Ising chain, with J₁, J₂, J₄, K, L and h

An infinite chain has spins σ = ±1. The energy is the sum over i of w = J₁σᵢ₋₁σᵢ + J₂σᵢ₋₂σᵢ + J₄σᵢ₋₄σᵢ + Kσᵢ₋₃σᵢ₋₂σᵢ₋₁σᵢ + Lσᵢ₋₃σᵢ₋₁σᵢ − hσᵢ. Bound the least energy per site, E₀, over all sequences, for (J₁, J₂, J₄, K, L, h) = (3, −1, 3, 2, 4, 9) and (8, 9, 7, −6, 1, 8).

A sequence is a walk v → v′ on 16 states, the last four symbols, and w(x) is the cost of appending x. For any function u, u(v′) − u(v) telescopes, so E₀ ≥ min [w + u(v′) − u(v)] over all steps. Any cycle's mean cost is an upper bound, and the best u reaches the minimum mean cycle.

For (3, −1, 3, 2, 4, 9), no step is cheaper than appending + to −++−, so E₀ ≥ −3 − 1 − 3 − 2 − 4 − 9 = −22. Let fₖ(v) = min [w + fₖ₋₁(v′)], with f₀ = 0, be the least cost of k steps from v.

v | w(+) | w(−) | f₁ | f₂ | f₃ | f₄ | f₅ | f₆ | f₇
++++ | 2 | −2 | −2 | −18 | −18 | −28 | −32 | −40 | −50
+++− | −16 | 16 | −16 | −16 | −26 | −30 | −38 | −48 | −52
++−+ | 0 | 0 | 0 | −10 | −14 | −22 | −32 | −36 | −44
++−− | −10 | 10 | −10 | −14 | −30 | −34 | −42 | −52 | −52
+−++ | −10 | 10 | −10 | −14 | −22 | −32 | −32 | −42 | −46
+−+− | −4 | 4 | −4 | −12 | −20 | −32 | −36 | −44 | −54
+−−+ | −4 | 4 | −4 | −20 | −24 | −32 | −42 | −42 | −52
+−−− | −6 | 6 | −6 | −16 | −32 | −36 | −44 | −54 | −54
−+++ | −4 | 4 | −4 | −12 | −22 | −22 | −32 | −36 | −44
−++− | −22 | 22 | −22 | −22 | −32 | −36 | −44 | −54 | −58
−+−+ | −6 | 6 | −6 | −16 | −20 | −28 | −38 | −38 | −48
−+−− | −16 | 16 | −16 | −20 | −36 | −40 | −48 | −58 | −58
−−++ | −16 | 16 | −16 | −20 | −28 | −38 | −38 | −48 | −52
−−+− | −10 | 10 | −10 | −16 | −26 | −30 | −38 | −48 | −48
−−−+ | −10 | 10 | −10 | −26 | −30 | −38 | −48 | −48 | −58
−−−− | −12 | 12 | −12 | −22 | −38 | −42 | −50 | −60 | −60

Cutting the walk into free pieces of k steps gives E₀ ≥ min fₖ/k = −22, −13, −38/3, −21/2, −10, −10, −60/7. Karp's algorithm finds the cycle (++++−+−−), which gives E₀ ≤ −27/4, leaving gaps of 81%, 33%, 32%, 20%, 17%, 17%, 9.7%. Gaps are relative to the full range of the energy per site, from the minimum to the maximum mean cycle, 75/4. Take u = min [fₖ + (27/4)k] over k = 0 to 7. Then no excess Δ = w + u(v′) − u(v) + 27/4 is negative:

v | u | Δ(+) | Δ(−)
++++ | −9/2 | 35/4 | 0
+++− | −37/4 | 0 | 41/2
++−+ | 0 | 7/4 | 0
++−− | −23/2 | 0 | 59/4
+−++ | −5 | 0 | 13/2
+−+− | −27/4 | 21/4 | 0
+−−+ | −33/4 | 0 | 23/2
+−−− | −27/2 | 0 | 27/4
−+++ | −7/4 | 0 | 13/4
−++− | −61/4 | 0 | 65/2
−+−+ | −17/4 | 0 | 41/4
−+−− | −35/2 | 0 | 107/4
−−++ | −11 | 0 | 37/2
−−+− | −15/2 | 0 | 27/4
−−−+ | −57/4 | 0 | 47/2
−−−− | −39/2 | 0 | 75/4

Δ vanishes along −+−− → +−−+ → −−++ → −+++ → ++++ → +++− → ++−+ → +−+− → −+−−, which repeats (++++−+−−), so E₀ = (−2J₄ − 3L − h)/4 = −27/4. No other cycle ties. A cheapest fault, …(++++−+−−) ++++−++++−+−− (++++−+−−)…, pays 7/4 on ++−+ → +−++. Now vary h ≥ 0 alone. As E₀ is concave, certificates at the crossings and limits (not shown) prove the whole table.

a ground state | E₀ | range
(+++−+−−) | (−35 − h)/7 | 0 ≤ h ≤ 14/3
(++++−+−−) | (−18 − h)/4 | 14/3 ≤ h ≤ 10
(++++−) | (−5 − 3h)/5 | 10 ≤ h ≤ 30
(+) | 11 − h | h ≥ 30

For (8, 9, 7, −6, 1, 8), no step is cheaper than appending + to −+−−, so E₀ ≥ −8 − 9 − 7 − 6 − 1 − 8 = −39.

v | w(+) | w(−) | f₁ | f₂ | f₃ | f₄ | f₅ | f₆ | f₇
++++ | 11 | −11 | −11 | −16 | −41 | −50 | −57 | −66 | −81
+++− | 5 | −5 | −5 | −30 | −39 | −46 | −55 | −70 | −79
++−+ | 5 | −5 | −5 | −16 | −39 | −48 | −55 | −64 | −79
++−− | −25 | 25 | −25 | −34 | −41 | −50 | −65 | −74 | −89
+−++ | 21 | −21 | −21 | −30 | −37 | −46 | −69 | −78 | −85
+−+− | −5 | 5 | −5 | −34 | −43 | −50 | −59 | −74 | −83
+−−+ | −9 | 9 | −9 | −16 | −25 | −40 | −49 | −64 | −73
+−−− | −11 | 11 | −11 | −34 | −41 | −50 | −57 | −66 | −89
−+++ | −3 | 3 | −3 | −14 | −27 | −44 | −53 | −60 | −69
−++− | −9 | 9 | −9 | −16 | −25 | −48 | −57 | −64 | −73
−+−+ | −9 | 9 | −9 | −30 | −39 | −46 | −55 | −78 | −87
−+−− | −39 | 39 | −39 | −48 | −55 | −64 | −79 | −88 | −103
−−++ | 7 | −7 | −7 | −16 | −23 | −32 | −55 | −64 | −71
−−+− | −19 | 19 | −19 | −28 | −49 | −58 | −65 | −74 | −97
−−−+ | −23 | 23 | −23 | −30 | −39 | −46 | −55 | −78 | −87
−−−− | −25 | 25 | −25 | −48 | −55 | −64 | −71 | −80 | −103

So E₀ ≥ min fₖ/k = −39, −24, −55/3, −16, −79/5, −44/3, −103/7. Karp's algorithm finds the cycle (++−+−−+−), which gives E₀ ≤ −11, leaving gaps of 78%, 36%, 20%, 14%, 13%, 10%, 10%. Gaps are relative to the full range, 36. Take u = min [fₖ + 11k] over k = 0 to 7. Then no excess Δ = w + u(v′) − u(v) + 11 is negative:

v | u | Δ(+) | Δ(−)
++++ | −8 | 22 | 0
+++− | −8 | 18 | 0
++−+ | −6 | 8 | 0
++−− | −14 | 0 | 38
+−++ | −14 | 46 | 0
+−+− | −12 | 6 | 0
+−−+ | 0 | 2 | 0
+−−− | −12 | 0 | 8
−+++ | 0 | 0 | 6
−++− | −4 | 0 | 10
−+−+ | −12 | 0 | 20
−+−− | −28 | 0 | 66
−−++ | 0 | 18 | 0
−−+− | −20 | 0 | 22
−−−+ | −12 | 0 | 26
−−−− | −26 | 0 | 36

Δ vanishes along −−+− → −+−+ → +−++ → −++− → ++−+ → +−+− → −+−− → +−−+ → −−+−, which repeats (++−+−−+−), so E₀ = (−J₁ − 2J₄)/2 = −11. No other cycle ties. A cheapest fault, …(++−+−−+−) ++−+−−++−+−−+− (++−+−−+−)…, pays 2 on +−−+ → −−++. Now vary K alone.

a ground state | E₀ | range
(++−−) | K − 2 | K ≤ −10
(++−+−−) | (K − 26)/3 | −10 ≤ K ≤ −7
(++−+−−+−) | −11 | −7 ≤ K ≤ 2
(++−) | (−31 − K)/3 | 2 ≤ K ≤ 77/4
(+++−) | (5 − 2K)/2 | K ≥ 77/4